Ground state of 14 particles with the inverse-cube repulsion 1/r³ in a 2D harmonic trap

14 identical classical particles move in 2 dimensions, each with the energy U = ρ²/2 at distance ρ from the centre. Each of the 91 pairs adds v = 1/r³, with r the straight-line distance. Enclose the lowest energy E₀ over all configurations.

Bounds are rounded outwards (lower ones down, upper ones up). Gaps come from the printed bounds.

The tangent in r² at r = 2.12 gives v ≥ 0.26238 − 0.035028r² (rounded outwards). As Σ_pairs r² ≤ 14 Σρ², each particle is left with U − 0.490392ρ² ≥ 0, and E₀ ≥ 23.8. A regular 14-gon at ρ = 2.11 has the distances 0.939, 1.831, 2.631, 3.299, 3.802, 4.114, 4.22. Unrounded, they give v = 1.21, 0.163, 0.0549, 0.0278, 0.0182, 0.0144, 0.0133, with U = 2.2261, so E₀ ≤ 52.1.

The best of 600 numerical descents (2 mirror lines), with its particles grouped by ρ, and with distances and energies from the unrounded positions:
particles | ρ | azimuths φ (°) | nearest r | ΣU | Σv within
4 | 0.79 to 0.91 | 18 108 198 288 | 1.208 | 1.4592 | 2.6874
4 | 1.89 | 72 144 252 324 | 1.273 | 7.1463 | 0.2877
6 | 2.18 to 2.2 | 0 37 108 180 217 288 | 1.27 to 1.3 | 14.3128 | 1.1780
Pairs between rows add 3.2500 (1 with 2), 3.5851 (1 with 3), 4.2907 (2 with 3). The total, verified and rounded up, gives E₀ ≤ 38.198.

Let K(x, x′) = Σ_m K_m(ρ, ρ′) cos m(φ − φ′). If each K_m is a positive semidefinite form in a few functions of ρ, then Σ_ij K, with i = j included, is a sum of squares. Subtracting it and sharing the one-body terms among the pairs gives E₀ ≥ 91 min [v − 2K(x, x′) + W(x) + W(x′)] with W = [U − K(x, x)]/13. With functions adapted to the trial configuration above, a semidefinite program picks K at sampled positions, and the minimum is then bounded rigorously on small cells, and far out by the growth of U. Its dual, the relaxed optimum, is a pair distribution that no configuration need have. The table gives its (uncertified) particle count and mean ρ in zones cut midway between the rows above, omitting zones with under 0.01 and merging neighbours whose means nearly coincide. Gaps are relative to 14a|v′(a)| = 20.5, with a = 1.27 the median nearest distance.
functions for m = 0, 1, … | relaxed optimum | lower bound | gap | seconds
3 1 1 1 | 10.98 at 1.1, 0.47 at 1.7, 2.55 at 2.45 | 27.4 | 53% | 4.8
4 2 2 1 1 1 | 2.96 at 0.58, 9.82 at 1.7, 1.22 at 2.65 | 33.78 | 22% | 4.4
5 3 3 2 2 2 1 1 1 | 4.54 at 0.9, 3.95 at 1.8, 5.51 at 2.2 | 37.11 | 5.3% | 6.2
7 5 5 4 4 3 3 2 2 1 1 1 | 4.53 at 0.91, 9.47 at 2.09 | 38.082 | 0.57% | 9.3
9 7 7 6 6 5 5 4 4 3 3 3 2 2 1 1 1 | 4.33 at 0.89, 9.67 at 2.09 | 38.126 | 0.35% | 23

A harmonic costs nothing on a thin ring where its own sum vanishes. On the trial's largest row, the unrounded angles give Σ_ij cos m(φ − φ′) = 0, 1.47, 0, 10.02, 0, 11.16, 0, 1.74, 0, 35.95, 0, 1.21, 0, 8.93 for m = 1 to 14. Of the best kernel's gap of 0.072 (with shares from unrounded values), 30% is the trial's Σ_ij K, led by m = 0 (19%) and m = 2 (6%). Passing from sampled positions to whole cells loses 27%, and the rest is pairs above the minimum.

The number n of particles with ρ < 1.375 is 4 in the trial and 4.33 in the best kernel's relaxed optimum. Once n is fixed, pairs with two, one or no particles there can have separate minima. For n = 4 a new kernel gives 6 × 0.404741 + 40 × 0.418394 + 45 × 0.421832 ≥ 38.146. One more kernel is made for n = 0 to 3 together and one for n = 5 to 14 together (62 s in all), and each n takes the best bound from any kernel, the earlier ones included:
n | E, at least
0 to 1 | 38.596
2 | 38.466
3 | 38.293
4 | 38.146
5 | 38.174
6 | 38.273
7 to 14 | 38.368
Bounds above 38.198 rule out all but n = 4 and 5 for a ground state. In all, 38.146 ≤ E₀ ≤ 38.198, a gap of 0.25% against the tangent's 70%.